The three lowest ¹Pᵉ levels of C⁴⁺, with the repulsion screened at κ = 0.2

Two electrons move in continuous space around a fixed nucleus of charge 6. In atomic units,
H = p₁²/2 + p₂²/2 − 6/r₁ − 6/r₂ + exp(−0.2r₁₂)/r₁₂.
The ¹Pᵉ sector has L = 1, even parity and symmetry in the positions of 1 and 2. It has no s orbitals, so its continuum starts at E∞ = −4.5, the 2p energy of C⁵⁺. Enclose its lowest levels E₁ ≤ E₂ ≤ E₃, relative to the binding energies Bₖ = E∞ − Eₖ, taking the bound on E₄ from a homotopy.

Bounds and the final ranges are rounded outwards (lower ends down, upper ends up), but Ritz values along the path to the nearest. Gaps, shortfalls and margins come from the printed numbers, unless stated otherwise.

The start. Dropping exp(−0.2r₁₂)/r₁₂ leaves the hydrogenic H(0), whose lowest ¹Pᵉ levels are at least −6.5000 (2p3p), −5.6250 (2p4p), −5.2200 (2p5p), −5.0000 (2p6p), −4.8674 (2p7p), −4.7813 (2p8p), −4.7223 (2p9p), −4.6800 (2p10p), −4.6488 (2p11p) and −4.6250 (2p12p).

The homotopy. H(t) = H(0) + t × exp(−0.2r₁₂)/r₁₂ increases with t, so a lower bound on a level holds for all later t. Each step picks a t at which level j is still under the known bound ρ on level j + 1, and bounds level j by Temple's inequality, Eⱼ ≥ ⟨H⟩ − σ²/(ρ − ⟨H⟩), for a function of 107 terms with variance σ². It starts from H(0)'s level 5, and rounds each bound down:
t | known | ⟨H(t)⟩ | σ² | new
1 | E₅ ≥ −4.8674 | −4.95322 | 1.04e-6 | E₄ ≥ −4.9533
So the index falls from 5 to 4, and that level's Ritz value at t = 1 is −4.9532.

The lowest Ritz values along the path, in the homotopy's space of 107 terms:
t | E₁ | E₂ | E₃ | E₄
0 | −6.5000 | −5.6250 | −5.2200 | −5.0000
0.25 | −6.4196 | −5.5839 | −5.1982 | −4.9877
0.5 | −6.3412 | −5.5443 | −5.1772 | −4.9758
0.75 | −6.2650 | −5.5062 | −5.1570 | −4.9643
1 | −6.1908 | −5.4696 | −5.1377 | −4.9532

Temple and Lehmann. Take the bound on E₄ as ρ = −4.9533. No level lies between E₃ and ρ, so (H − E₃)(H + 4.9533) ≥ 0. Any ψ with ⟨H⟩ < −4.9533 and variance σ² then gives E₃ ≥ ⟨H⟩ − σ²/(−4.9533 − ⟨H⟩). Temple's bound uses the third Rayleigh–Ritz function, and Lehmann's the function that maximizes the right-hand side, among
ψ = AP(Ω) exp(−3r₁ − r₂) + AP(Ω − 2) exp(−4.5r₁ − 4.5r₂) + (1 ↔ 2),
where wⱼ = xⱼ + iyⱼ, A = w₁z₂ − z₁w₂, and each P(n) is any polynomial of degree n in r₁, r₂, r₁₂ (absent for n < 0). The table gives the Ritz upper bound, that function's variance, the two lower bounds, and the gap from Lehmann to Ritz.
Ω | terms | Ritz | σ² | Temple | Lehmann | gap/B₃ | seconds
1 | 4 | −2.30 | 3.75 | – | – | – | 0.04
2 | 10 | −5.008 | 0.652 | −17 | −5.45 | 0.69 | 0.07
3 | 21 | −5.1344 | 0.0110 | −5.196 | −5.1395 | 0.0080 | 0.2
4 | 38 | −5.137637 | 8.57e-5 | −5.13811 | −5.13785 | 3.3e-4 | 0.4
5 | 63 | −5.137659 | 2.01e-5 | −5.13777 | −5.137697 | 6.0e-5 | 0.7
6 | 97 | −5.1376605 | 3.23e-6 | −5.137679 | −5.1376667 | 9.7e-6 | 1
7 | 142 | −5.13766069 | 3.73e-7 | −5.1376628 | −5.13766149 | 1.3e-6 | 2
Up to Ω = 1 the Ritz value exceeds −4.9533, so no lower bound is given. At Ω = 3, by the unrounded values, Lehmann gives up about 0.0020 in ⟨H⟩ to cut σ² from 0.0110 to 0.00124. Interval arithmetic certifies −5.13766149 ≤ E₃ ≤ −5.13766069, and the upper bound gives the scale B₃ ≈ 0.6377.

A certificate of 10 terms:
ψ = (1 − 2.058r₂ − 0.07789r₁₂ + 1.052r₂² + 0.02467r₂r₁₂ + 0.009189r₁₂² − 0.1657r₂³ − 0.002633r₂r₁₂² + 0.005465r₂⁴) A exp(−3r₁ − r₂) + (0.3142r₂r₁₂) A exp(−4.5r₁ − 4.5r₂) + (1 ↔ 2)
has ⟨H⟩ ≈ −5.13738 and σ² ≈ 2.54e-4. Subtracting 2.54e-4/0.18408 gives E₃ ≥ −5.1388, which is 0.0018 B₃ short of the upper bound. Refitting without each term in turn, with unrounded coefficients, multiplies the shortfall by 5.0, 6.8, 5.0, 6.0, 2.1, 2.0, 3.9, 3.2, 1.7, 1.2.

Where the slack in E₃ is. By quadrature, each range of the larger distance holds these shares of the Ritz function's probability and variance:
max(r₁, r₂) | probability at Ω = 6 | σ² at Ω = 3 | σ² at Ω = 6
below 0.3 | < 0.1% | 3.9% | 11.7%
0.3 to 2 | 6.2% | 76.4% | 51.1%
2 to 7 | 41.8% | 14.8% | 31.1%
7 to 20 | 52.0% | 4.9% | 6.1%
above 20 | < 0.1% | < 0.1% | < 0.1%

Level 2. The lower bound on E₃, rounded down, now serves as ρ = −5.138, with
ψ = AP(Ω) exp(−3r₁ − 1.6r₂) + AP(Ω − 2) exp(−4.5r₁ − 4.5r₂) + (1 ↔ 2).
Ω | terms | Ritz | σ² | Temple | Lehmann | gap/B₂ | seconds
1 | 4 | −4.90 | 2.47 | – | – | – | 0.05
2 | 10 | −5.444 | 0.0900 | −5.74 | −5.536 | 0.095 | 0.07
3 | 21 | −5.4687 | 0.00543 | −5.486 | −5.4703 | 0.0017 | 0.2
4 | 38 | −5.469561 | 1.86e-4 | −5.47013 | −5.469594 | 3.4e-5 | 0.3
5 | 63 | −5.46957814 | 1.65e-6 | −5.4695832 | −5.4695793 | 1.2e-6 | 0.6
Up to Ω = 1 the Ritz value exceeds −5.138, so no lower bound is given. At Ω = 2, by the unrounded values, Lehmann gives up about 0.013 in ⟨H⟩ to cut σ² from 0.0900 to 0.0305. So −5.4695793 ≤ E₂ ≤ −5.46957814, and the upper bound gives the scale B₂ ≈ 0.9696.

A certificate of 9 terms:
ψ = (r₂ + 1.01r₁ + 0.129r₁₂ − 0.761r₁r₂ + 0.114r₁r₁₂ + 0.144r₁r₂² − 0.0159r₂²r₁₂ − 0.0526r₂⁴ − 0.0106r₁r₂²r₁₂) A exp(−3r₁ − 1.6r₂) + (1 ↔ 2)
has ⟨H⟩ ≈ −5.469398 and σ² ≈ 2.63e-4. Subtracting 2.63e-4/0.331398 gives E₂ ≥ −5.47020, which is 6.4e-4 B₂ short of the upper bound. Refitted without each term in turn, the shortfall grows by factors of 570, 68, 11, 23, 3.5, 7.8, 4.0, 900, 2.7.

Uncertified moments of three trial functions for E₂, where a cusp is the mean logarithmic slope of ψ/A at contact:
function | Ritz, Ω = 2 | Lehmann, Ω = 2 | Ritz, Ω = 5
⟨r₁⟩ = ⟨r₂⟩ | 2.259 | 2.161 | 2.531
⟨r₁₂⟩ | 3.824 | 3.637 | 4.340
⟨1/r₁₂⟩ | 0.3197 | 0.3455 | 0.2790
cusp in r₁ (Kato's value: −3) | −3.095 | −3.013 | −3.000

Level 1. The lower bound on E₂, rounded down, now serves as ρ = −5.47, with
ψ = AP(Ω) exp(−3r₁ − 2.2r₂) + AP(Ω − 2) exp(−4.5r₁ − 4.5r₂) + (1 ↔ 2).
Ω | terms | Ritz | σ² | Temple | Lehmann | gap/B₁ | seconds
0 | 1 | −5.7 | 2.50 | −17 | −17 | 6.7 | 0.03
1 | 4 | −6.168 | 0.122 | −6.35 | −6.228 | 0.035 | 0.03
2 | 10 | −6.19003 | 0.00618 | −6.1987 | −6.1916 | 9.3e-4 | 0.05
3 | 21 | −6.190808 | 1.75e-4 | −6.19106 | −6.190829 | 1.2e-5 | 0.1
4 | 38 | −6.19082051 | 1.79e-6 | −6.1908230 | −6.19082109 | 3.4e-7 | 0.3
So −6.19082109 ≤ E₁ ≤ −6.19082051, and the upper bound gives the scale B₁ ≈ 1.691.

A certificate of 8 terms:
ψ = (1 + 0.82r₁ − 0.28r₁r₂ + 0.036r₁² + 0.033r₂r₁₂ − 0.0097r₁₂² + 0.093r₂³ + 0.027r₁r₂r₁₂) A exp(−3r₁ − 2.2r₂) + (1 ↔ 2)
has ⟨H⟩ ≈ −6.190705 and σ² ≈ 2.57e-4. Subtracting 2.57e-4/0.720705 gives E₁ ≥ −6.19107, which is 1.5e-4 B₁ short of the upper bound. Refitted without each term in turn, the shortfall grows by factors of 19, 18, 26, 1.3, 4.8, 1.6, 230, 7.0.

What mattered for E₁. With the space at Ω = 3 restricted in one way at a time, the unrounded bounds lie this far from the unrounded Ritz value at Ω = 4, in units of B₁:
restriction | terms | Ritz above | Lehmann below
full space | 21 | 7.1e-6 | 5.0e-6
without exp(−4.5r₁ − 4.5r₂) | 20 | 1.1e-5 | 8.5e-6
no r₁₂ in P | 11 | 7.1e-4 | 0.0051
even powers of r₁₂ in P | 14 | 5.7e-5 | 9.2e-4
P linear in r₁₂ | 17 | 1.3e-5 | 1.0e-4
P quadratic in r₁₂ | 20 | 7.2e-6 | 7.9e-6

What the starting level buys:
start at t = 0 | steps in t | E₄ ≥ | margin over E₃'s upper bound, in B₃
E₄ ≥ −5 | none | −5 | 0.22
E₅ ≥ −4.8674 | 1 | −4.9533 | 0.29
E₆ ≥ −4.7813 | 1, 1 | −4.9533 | 0.29
E₇ ≥ −4.7223 | 1, 1, 1 | −4.9533 | 0.29
E₈ ≥ −4.68 | 1, 1, 1, 1 | −4.9533 | 0.29
E₉ ≥ −4.6488 | 1, 1, 1, 1, 1 | −4.9533 | 0.29
E₁₀ ≥ −4.625 | 1, 1, 1, 1, 1, 1 | −4.9533 | 0.29

What follows. One unit of energy is about 27.211 eV, and the approximate values come from the lower ends. The last 2 columns show how far each lower bound falls short of the best upper one, divided by that level's scale.
k | Bₖ | ≈ Bₖ in eV | H(0) | Lehmann
1 | 1.69082051 to 1.69082109 | 46.0 | 0.18 | 3.4e-7
2 | 0.96957814 to 0.96957930 | 26.4 | 0.16 | 1.2e-6
3 | 0.63766069 to 0.63766149 | 17.4 | 0.13 | 1.3e-6
The fourth ¹Pᵉ level is bound by at most 0.46.